Bottom of the lowest band, from local energies, in a hexagonal lattice with plane group p31m

A particle in the infinite continuum has H = −∇² + V, where

V = 0.6 C₁ + 0.3 C₂
C₁ = cos(2x − y) + cos(x − 2y) + cos(x + y)
C₂ = sin(3x − 2y) + sin(3x − y) − sin(2x − 3y) − sin(2x + y) − sin(x − 3y) − sin(x + 2y)

The coordinates are the phases bᵢ·r of the cell's reciprocal basis, so ∇² = ∂x² + ∂x∂y + ∂y², with energies in units of ħ²b₁²/2m. Reciprocal vectors G = (h, j) have integer entries, and |G|² = h² + hj + j². Bound the least energy E₀, which is measured from V's mean.

Bounds are rounded outwards (lower ones down, upper ones up). Percentages come from the printed numbers.

Term by term V ≥ −(0.6×3 + 0.3×6) = −3.6, and subdividing the cell proves V ≥ v = −1.81. To improve on E₀ ≥ −1.81, write H = (∇ + ∇S)†·(∇ + ∇S) + ε, with S real and periodic. Here ε = V + ∇²S − |∇S|² is the local energy of exp(−S). The first term is nonnegative and annihilates exp(−S), so min ε ≤ E₀ ≤ max ε (Barta).

Build S from C₁ and C₂. Each symmetrized wave C below has −∇²C = tC, so its coefficient in ∇Cᵢ·∇Cⱼ is that in CᵢCⱼ times (tᵢ + tⱼ − t)/2.

wave | t | size at most
C₁ | 3 | 3
C₂ | 7 | 6
C₃ = cos x + cos y + cos(x − y) | 1 | 3
C₄ = cos(3x − 2y) + cos(3x − y) + cos(2x − 3y) + cos(2x + y) + cos(x − 3y) + cos(x + 2y) | 7 | 6
C₅ = cos 3x + cos 3y + cos(3x − 3y) | 9 | 3
C₆ = cos(4x − 2y) + cos(2x − 4y) + cos(2x + 2y) | 12 | 3
C₇ = sin(4x − 3y) + sin(4x − y) − sin(3x − 4y) − sin(3x + y) − sin(x − 4y) − sin(x + 3y) | 13 | 6
C₈ = cos 4x + cos 4y + cos(4x − 4y) | 16 | 3
C₉ = sin(5x − 3y) + sin(5x − 2y) − sin(3x − 5y) − sin(3x + 2y) − sin(2x − 5y) − sin(2x + 3y) | 19 | 6
C₁₀ = cos(5x − 4y) + cos(5x − y) + cos(4x − 5y) + cos(4x + y) + cos(x − 5y) + cos(x + 4y) | 21 | 6
C₁₁ = cos 5x + cos 5y + cos(5x − 5y) | 25 | 3
C₁₂ = cos(6x − 3y) + cos(3x − 6y) + cos(3x + 3y) | 27 | 3
C₁₃ = cos(6x − 4y) + cos(6x − 2y) + cos(4x − 6y) + cos(4x + 2y) + cos(2x − 6y) + cos(2x + 4y) | 28 | 6

C₁² = 3/2 + C₁ + C₅ + (1/2) C₆, so |∇C₁|² = 9/2 + (3/2) C₁ − (3/2) C₅ − (3/2) C₆
C₁C₂ = −(1/2) C₂ + (1/2) C₇ + (1/2) C₉, so ∇C₁·∇C₂ = −(3/4) C₂ − (3/4) C₇ − (9/4) C₉
C₂² = 3 + C₃ − C₁ − C₄ − C₆ + C₈ + C₁₀ + C₁₁ − C₁₂ − (1/2) C₁₃, so |∇C₂|² = 21 + (13/2) C₃ − (11/2) C₁ − (7/2) C₄ − C₆ − C₈ − (7/2) C₁₀ − (11/2) C₁₁ + (13/2) C₁₂ + (7/2) C₁₃

For S = s₁C₁ + s₂C₂, ε has mean −4.5 s₁² − 21 s₂², and its terms include C₁ times 0.6 − 3 s₁ − 1.5 s₁² + 5.5 s₂² and C₂ times 0.3 − 7 s₂ + 1.5 s₁s₂.

The coefficients 0.2 and 3/70 would make ∇²S cancel V. Tuned for a term-by-term estimate, S = 0.18 C₁ + 0.044 C₂ gives
ε = −0.186456 + 0.022048 C₁ + 0.00388 C₂ − 0.012584 C₃ + 0.006776 C₄ + 0.0486 C₅ + 0.050536 C₆ + 0.01188 C₇ + 0.001936 C₈ + 0.03564 C₉ + 0.006776 C₁₀ + 0.010648 C₁₁ − 0.012584 C₁₂ − 0.006776 C₁₃.
The waves add up to at most 0.9072 in size, so E₀ ≥ −1.094.

Tuned for the true minimum, S = 0.15 C₁ + 0.041 C₂ gives
ε = −0.136551 + 0.1254955 C₁ + 0.022225 C₂ − 0.0109265 C₃ + 0.0058835 C₄ + 0.03375 C₅ + 0.035431 C₆ + 0.009225 C₇ + 0.001681 C₈ + 0.027675 C₉ + 0.0058835 C₁₀ + 0.0092455 C₁₁ − 0.0109265 C₁₂ − 0.0058835 C₁₃.
Subdivision proves −0.365 ≤ ε ≤ 0.46 everywhere.

Since min ε is concave in S, it can be maximized numerically, and then proved by subdivision. The listed waves join S in order of their terms' sizes in the last ε above. The shortfall is measured from the upper end of −0.19080 ≤ E₀ ≤ −0.19079, which Ritz's method and a Schur complement give in 468 fully symmetric functions (the ground state is positive, so it has that symmetry).

waves in S | rounded coefficients of C₁, C₂ | E₀ ≥ | relative shortfall | time
C₁ and C₂ | 0.15, 0.041 | −0.358 | 88% | 21 ms
+ C₆, C₉ | 0.15, 0.043 | −0.309 | 62% | 71 ms
+ C₄, C₅, C₇ | 0.17, 0.043 | −0.256 | 34% | 0.1 s
+ C₃, C₈, C₁₀, C₁₁, C₁₂, C₁₃ | 0.18, 0.044 | −0.207 | 8.5% | 0.2 s
+ 13 more from the previous row's ε | 0.18, 0.044 | −0.1995 | 4.6% | 0.4 s

The dual of the first row minimizes the energy over densities subject only to the uncertainty relation ⟨−∇²⟩ ≥ (9/4) ⟨C₁⟩²/⟨9/2 + (3/2) C₁ − (3/2) C₅ − (3/2) C₆⟩ and those for other mixtures of C₁ and C₂. These means are uncertified:

mean of | relaxed density | ground state
C₁ | −0.61 | −0.44
C₂ | −0.80 | −0.30
−∇² | 0.25 | 0.16

Second-order perturbation theory gives −0.6²×(3/2)/3 − 0.3²×3/7 ≈ −0.2186, which is provably too low, by about 15% of |E₀|.